Cluster expansion of a lattice gas on the triangular lattice: how to share the energy among clusters

The infinite triangular lattice consists of the integer points (x, y), with metric R² = x² + xy + y². Each site has an occupation n = 0 or 1, and H = Σ V nᵢnⱼ + Σ W nᵢnⱼnₖ − Σ μ nᵢ, counting each pair once, with couplings labelled by symmetry class. W₁ acts on every image of the equilateral triangle (0,0), (1,0), (0,1) (2 per site). W₂ acts on every image of the triangle (0,0), (1,0), (1,1) (6 per site).

class | R² | example | pairs per site
1 | 1 | (0,0) to (1,0) | 3
3 | 4 | (0,0) to (2,0) | 3

Bound the ground-state energy per site, E₀, for (V₁, V₃, W₁, W₂, μ) = (6, 1, −3, 1, 32), (6, 2, −2, 3, 53) and (3, 1, −1, 1, 20).

Lower bounds given as decimals are rounded down. Gaps come from the printed bounds.

With spatial averages θ = ⟨n⟩, P = ⟨nᵢnⱼ⟩ and T = ⟨nᵢnⱼnₖ⟩, the energy per site is E = 3V₁P₁ + 3V₃P₃ + 2W₁T₁ + 6W₂T₂ − μθ. If a cluster's energy ε averages to E over its symmetry images, then E₀ ≥ min ε. Equal shares divide each coefficient by the number of such terms in the cluster. Optimized shares, from a linear program, move weight between terms that are congruent under the lattice's symmetries. Consistent marginals also allow differences of congruent products that are not in H, which average to zero too. Every bound is checked exactly on all states. The clusters need not be nested, and a site's letter also stands for its value.

sites | cluster | terms in θ, P₁, P₃, T₁, T₂ | states up to symmetry
7 | a (1,0), b (2,0), c (0,1), d (1,1), e (2,1), f (0,2), g (1,2) | 7, 12, 3, 6, 12 | 26
8 | a (1,−1), b (0,0), c (1,0), d (2,0), e (−1,1), f (0,1), g (1,1), k (0,2) | 8, 13, 6, 6, 12 | 84
10 | a (1,−1), b (2,−1), c (0,0), d (1,0), e (2,0), f (0,1), g (1,1), k (2,1), l (0,2), m (1,2) | 10, 19, 8, 10, 22 | 312
13 | a (2,−1), b (0,0), c (1,0), d (2,0), e (3,0), f (0,1), g (1,1), k (2,1), l (−1,2), m (0,2), o (1,2), p (2,2), r (0,3) | 13, 24, 15, 12, 30 | 828

The 7-site cluster can be checked by hand. The table below lists its states up to symmetry, with their sums of the terms in θ, P₁, P₃, T₁, T₂, and their energies.
For (6, 1, −3, 1, 32), equal shares for (θ, P₁, P₃, T₁, T₂) are (−32/7, 3/2, 1, −1, 1/2), which gives ε₁ ≥ −193/14. Adding (3/7)(a + b + c + e + f + g) − (18/7)d − (5/14)(ab + ac + be + cf + eg + fg) + (5/14)(ad + bd + cd + de + df + dg) − (1/14)(abc + abe + acf + beg + cfg + efg) + (1/14)(ade + adf + bcd + bdg + cdg + def), which averages to 0, gives ε₁′ ≥ −90/7.
For (6, 2, −2, 3, 53), equal shares are (−53/7, 3/2, 2, −2/3, 3/2), which gives ε₂ ≥ −333/14. Adding (61/168)(a + b + c + e + f + g) − (61/28)d + (13/24)(ab + ac + be + cf + eg + fg) − (13/24)(ad + bd + cd + de + df + dg) − (9/8)(abc + abe + acf + beg + cfg + efg) + (9/8)(ade + adf + bcd + bdg + cdg + def), which averages to 0, gives ε₂′ ≥ −91/4.
For (3, 1, −1, 1, 20), equal shares are (−20/7, 3/4, 1, −1/3, 1/2), which gives ε₃ ≥ −60/7. Adding (5/21)(a + b + c + e + f + g) − (10/7)d − (17/84)(ab + ac + be + cf + eg + fg) + (17/84)(ad + bd + cd + de + df + dg) + (1/42)(abc + abe + acf + beg + cfg + efg) − (1/42)(ade + adf + bcd + bdg + cdg + def), which averages to 0, gives ε₃′ ≥ −55/7.

abcdefg | sums of its terms | 14ε₁ | 7ε₁′ | 42ε₂ | 24ε₂′ | 84ε₃ | 42ε₃′
0000000 | 0, 0, 0, 0, 0 | 0 | 0 | 0 | 0 | 0 | 0
0000001 | 1, 0, 0, 0, 0 | −64 | −29 | −318 | −173 | −240 | −110
0000011 | 2, 1, 0, 0, 0 | −107 | −50 | −573 | −297 | −417 | −197
0000110 | 2, 0, 0, 0, 0 | −128 | −58 | −636 | −346 | −480 | −220
0000111 | 3, 2, 0, 0, 1 | −143 | −68 | −765 | −412 | −552 | −262
0001000 | 1, 0, 0, 0, 0 | −64 | −50 | −318 | −234 | −240 | −180
0001001 | 2, 1, 0, 0, 0 | −107 | −66 | −573 | −384 | −417 | −250
0001011 | 3, 3, 0, 1, 0 | −143 | −81 | −793 | −501 | −559 | −311
0001110 | 3, 2, 0, 0, 1 | −143 | −78 | −765 | −471 | −552 | −300
0001111 | 4, 5, 0, 2, 2 | −165 | −89 | −887 | −546 | −617 | −330
0010100 | 2, 0, 1, 0, 0 | −114 | −51 | −552 | −298 | −396 | −178
0010101 | 3, 1, 1, 0, 0 | −157 | −72 | −807 | −422 | −573 | −265
0010111 | 4, 3, 1, 0, 2 | −165 | −79 | −873 | −479 | −603 | −285
0011100 | 3, 2, 1, 0, 0 | −136 | −75 | −744 | −486 | −510 | −278
0011101 | 4, 4, 1, 1, 1 | −165 | −86 | −901 | −540 | −610 | −319
0011111 | 5, 7, 1, 3, 4 | −173 | −90 | −897 | −543 | −591 | −307
0110001 | 3, 0, 0, 0, 0 | −192 | −87 | −954 | −519 | −720 | −330
0110011 | 4, 2, 1, 0, 1 | −193 | −90 | −999 | −537 | −708 | −330
0110110 | 4, 2, 2, 0, 0 | −186 | −86 | −978 | −498 | −666 | −310
0110111 | 5, 4, 2, 0, 3 | −187 | −90 | −981 | −546 | −654 | −308
0111001 | 4, 3, 0, 0, 3 | −172 | −86 | −894 | −495 | −645 | −330
0111011 | 5, 6, 1, 2, 4 | −180 | −90 | −932 | −522 | −626 | −318
0111110 | 5, 6, 2, 2, 2 | −180 | −90 | −974 | −546 | −626 | −318
0111111 | 6, 9, 2, 4, 7 | −174 | −87 | −844 | −477 | −523 | −264
1110111 | 6, 6, 3, 0, 6 | −174 | −87 | −900 | −546 | −558 | −264
1111111 | 7, 12, 3, 6, 12 | −154 | −77 | −630 | −360 | −336 | −168

For (6, 1, −3, 1, 32), take vacancies only where 2x − y ≡ 0, 2 mod 7 (7-site √7×√7 cell). Its moments (θ, P₁, P₃, T₁, T₂) are (5/7, 10/21, 10/21, 2/7, 2/7), so E₀ ≤ −90/7. The table gives a lowest state of each cluster under equal shares, and its lower bounds. Gaps, in brackets, are relative to the ordering energy (a uniformly random configuration’s energy minus this one’s), −43/4 + 90/7 = 59/28. An entry “same” repeats the bound to its left.

sites | lowest state | equal | optimized | marginals
7 | 0110011 | −193/14 (44%) | −90/7 | same
8 | 10011101 | −409/26 (136%) | −815/63 (3.8%) | −194/15 (3.6%)
10 | 1110001111 | −15.026 (103%) | −90/7 | same
13 | 1100101010011 | −224/13 (208%) | −90/7 | same

So E₀ = −90/7. On 7 sites equal shares pick 0110011, which, averaged over the cluster's symmetries, gives ⟨d⟩ = 0 but ⟨a⟩ = 2/3, although these are congruent.

For (6, 2, −2, 3, 53), take vacancies only at (0,0), with periods (2,0), (0,2) (4-site 2×2 cell). Its moments are (3/4, 1/2, 3/4, 1/4, 1/4), so E₀ ≤ −91/4. Gaps, in brackets, are relative to the ordering energy, −75/4 + 91/4 = 4.

sites | lowest state | equal | optimized | marginals
7 | 0110011 | −333/14 (26%) | −91/4 | same
8 | 11011011 | −1467/52 (137%) | −597/26 (5.3%) | −344/15 (4.6%)
10 | 1110001111 | −26.564 (95%) | −91/4 | same
13 | 1100101010011 | −371/13 (145%) | −91/4 | same

So E₀ = −91/4.

For (3, 1, −1, 1, 20), take vacancies only where x − y ≡ 0, 1 mod 5 (5-site cell). Its moments are (3/5, 1/3, 4/15, 1/5, 2/15), so E₀ ≤ −39/5. Gaps, in brackets, are relative to the ordering energy, −13/2 + 39/5 = 13/10. Consistent marginals gain nothing over optimized shares on these clusters.

sites | lowest state | equal | optimized
7 | 0110001 | −60/7 (59%) | −55/7 (4.4%)
8 | 10011101 | −125/13 (140%) | −39/5
10 | 1110001111 | −9.142 (103%) | −39/5
13 | 1100101010011 | −140/13 (228%) | −39/5

So E₀ = −39/5.

The linear programs for the two largest clusters took 0.2 s on 10 sites and 0.6 s on 13 sites.